The 3dπ level of PN²¹⁺ at R = 0.5 bohr

An electron in ℝ³ has H = −½Δ − 15/r_A − 7/r_B in atomic units, with A and B fixed 0.5 apart. In ξ = (r_A+r_B)/0.5 and η = (r_B−r_A)/0.5, 3dπ has axial angular momentum m = 1, no node in ξ and one node in η. We enclose the 3dπ eigenvalue E.

Bounds are rounded outwards (lower ones down, upper ones up). Gaps and percentages come from the printed numbers, unless stated otherwise.

At R = 0 the level is the 3d state of charge 22, at −242/9. 2pπ and 3dπ never cross, so at large R they end at −225/8 (n = 2 on A) and −25/2 (n = 3 on A), 3dπ with parabolic numbers n₁ = 0, n₂ = 1.

With E = −8p², 2r_Ar_B(H−E) splits into
X = −∂(ξ²−1)∂ + 1/(ξ²−1) + p²(ξ²−1) − 11ξ on ξ > 1 and Y = −∂(1−η²)∂ + 1/(1−η²) + p²(1−η²) − 4η on |η| < 1.
Let α be X's lowest eigenvalue, and β Y's second. Both grow with p, and they cancel at the p of 3dπ. So any p and λ with α ≥ λ ≥ −β prove E ≥ −8p², and the reverse inequalities prove the reverse.

For a lower bound take p = 1.835 and λ = −8.2, and put ν = 11/2p = 1100/367 and x = 3.67(ξ−1). Expand in Laguerre functions, f = √x e^(−x/2) Σ cₖLₖ⁽¹⁾(x), whose squared norms go as the binomials C(k+1,1). X is the diagonal 7.34(k+1) − ν(ν−1) − 11, plus D†D with D = x d/dx + x/2 − 733/367, minus 1.835/(x+7.34). D†D is a sum of squares that link neighbouring k. The last term is −1/4 plus more squares, since f²x/(x+7.34) is the minimum of (f−d)² + xd²/7.34 over a second series d with coefficients dₖ. Dropping the squares that reach k ≥ 2 can only lower X + 8.2. It leaves a diagonal tail ≥ 12.9 and this form, exact in the proof and rounded here:
−1.696c₀² + 11.29c₁² + (1.497c₀ + 2c₁)² + 0.25(c₀ − d₀)² + 0.5(c₁ − d₁)² + 0.06812(d₀ − d₁)².
Gaussian elimination, here and below on the exact form, gives the pivots 0.318 (d₀), 0.599 (c₀), 0.549 (d₁), 0.718 (c₁). Each negative one counts an eigenvalue under λ, and with no negative pivot, α ≥ −8.2.

On series Σ (2l+1)uₗPₗ⁽¹⁾(η) of associated Legendre functions, Y − 8.2 has the form Σ C(l+1,2)[(2l+1)(l²+l−12.2)uₗ² + 4(l+2)(uₗ−uₗ₊₁)² + 3.367225(l+2)(l+3)(uₗ−uₗ₊₂)²/(2l+3)]. Dropping the squares that reach l ≥ 6 leaves a tail ≥ 29.8 and this symmetric 5×5 band matrix:
l | diagonal | to l+1 | to l+2 | pivot
1 | −10.52 | −12 | −8.081 | −10.5
2 | −4.138 | −48 | −28.86 | 9.55
3 | 235.0 | −120 | −67.34 | 83.8
4 | 1091 | −240 | – | 332
5 | 3244 | – | – | 2632
With one negative pivot, β ≥ 8.2 and E ≥ −8(1.835)² ≥ −26.94.

For an upper bound keep every square, but set the coefficients with k ≥ 2 or l ≥ 6 to zero, which can only raise α and β. At p = 1.82, λ = −8.25 and ν = 275/91, X + 8.25 gives
−1.830c₀² + 10.90c₁² + (1.522c₀ + 2c₁)² + 2(0.5220c₁)² + 0.25(c₀ − d₀)² + 0.5(c₁ − d₁)² + 0.06868(d₀ − d₁)² + 0.2060d₁²,
which is about −0.98 at (d₀, c₀, d₁, c₁) = (4, 5, 0, −1), so α < −8.25. Y − 8.25 gives Σ C(l+1,2)[(2l+1)(l²+l−12.25)uₗ² + 4(l+2)(uₗ−uₗ₊₁)² + 3.3124(l+2)(l+3)(uₗ−uₗ₊₂)²/(2l+3)]:
l | diagonal | to l+1 | to l+2 | pivot
1 | −10.80 | −12 | −7.950 | −10.8
2 | −5.358 | −48 | −28.39 | 7.98
3 | 231.7 | −120 | −66.25 | 45.2
4 | 1212 | −240 | – | −378
5 | 3869 | – | – | 4790
With 2 negative pivots, β < 8.25 and E < −26.49.

Keeping N Laguerre and L Legendre terms, and tuning p, gives these bounds on E. The spreads are the distances between the two bounds on α, and on β, at the true p.
N | L | α spread | β spread | lower | upper | gap/(−E) | time
0 | 0 | – | – | −62.4 | none | – | 8 ms
2 | 3 | 0.02 | 2 | −30.9 | −26.4 | 17% | 10 ms
2 | 5 | 0.02 | 0.01 | −26.765 | −26.680 | 0.32% | 10 ms
3 | 7 | 7×10⁻⁵ | 1×10⁻⁵ | −26.69565 | −26.69542 | 0.00086% | 9 ms
4 | 9 | 2×10⁻⁶ | 3×10⁻⁹ | −26.6954963 | −26.6954917 | 1.7×10⁻⁵% | 9 ms
5 | 9 | 8×10⁻⁸ | 3×10⁻⁹ | −26.69549347 | −26.69549324 | 8.6×10⁻⁷% | 9 ms
The first row, with no squares, solves 4p + 5.5/p − 30.25/p² = 9.25. With long cuts but one whole group of squares omitted, the bound is −41.4 without 4(1−η) (55% too low), −35.0 without p²(1−η²) (31% too low), −30.5 without D†D (14% too low) and −26.87 without the differences of the dₖ (0.65% too low).

Uncertified, the eigenfunctions of X and Y for 3dπ have ⟨ξ⟩ = 1.786, ⟨ξ²⟩ = 3.459, ⟨η⟩ = −0.120 and ⟨η²⟩ = 0.365. So ⟨1/r_A⟩ = 4(1.786 − 0.120)/(3.459 − 0.365) = 2.15, ⟨1/r_B⟩ = 4(1.786 + 0.120)/(3.459 − 0.365) = 2.46. Their unrounded values give ⟨−½Δ⟩ = 22.9 and, by the virial theorem, dE/dR = 7.7.

Stretching PN²¹⁺ in 3dπ, cuts that reach a gap of 0.01% before rounding give:
R | p | N | L | E
0.25 | 0.93 | 3 | 5 | [−27.504, −27.500]
0.5 | 1.8 | 3 | 6 | [−26.697, −26.695]
0.8 | 2.8 | 3 | 7 | [−23.757, −23.755]
1.2 | 3.8 | 3 | 8 | [−20.103, −20.100]
2 | 5.8 | 3 | 11 | [−16.538, −16.537]
4 | 11 | 3 | 15 | [−14.379, −14.378]
At R = 0.25 the level is below both its limits, so neither −242/9 nor −25/2 bounds it from below.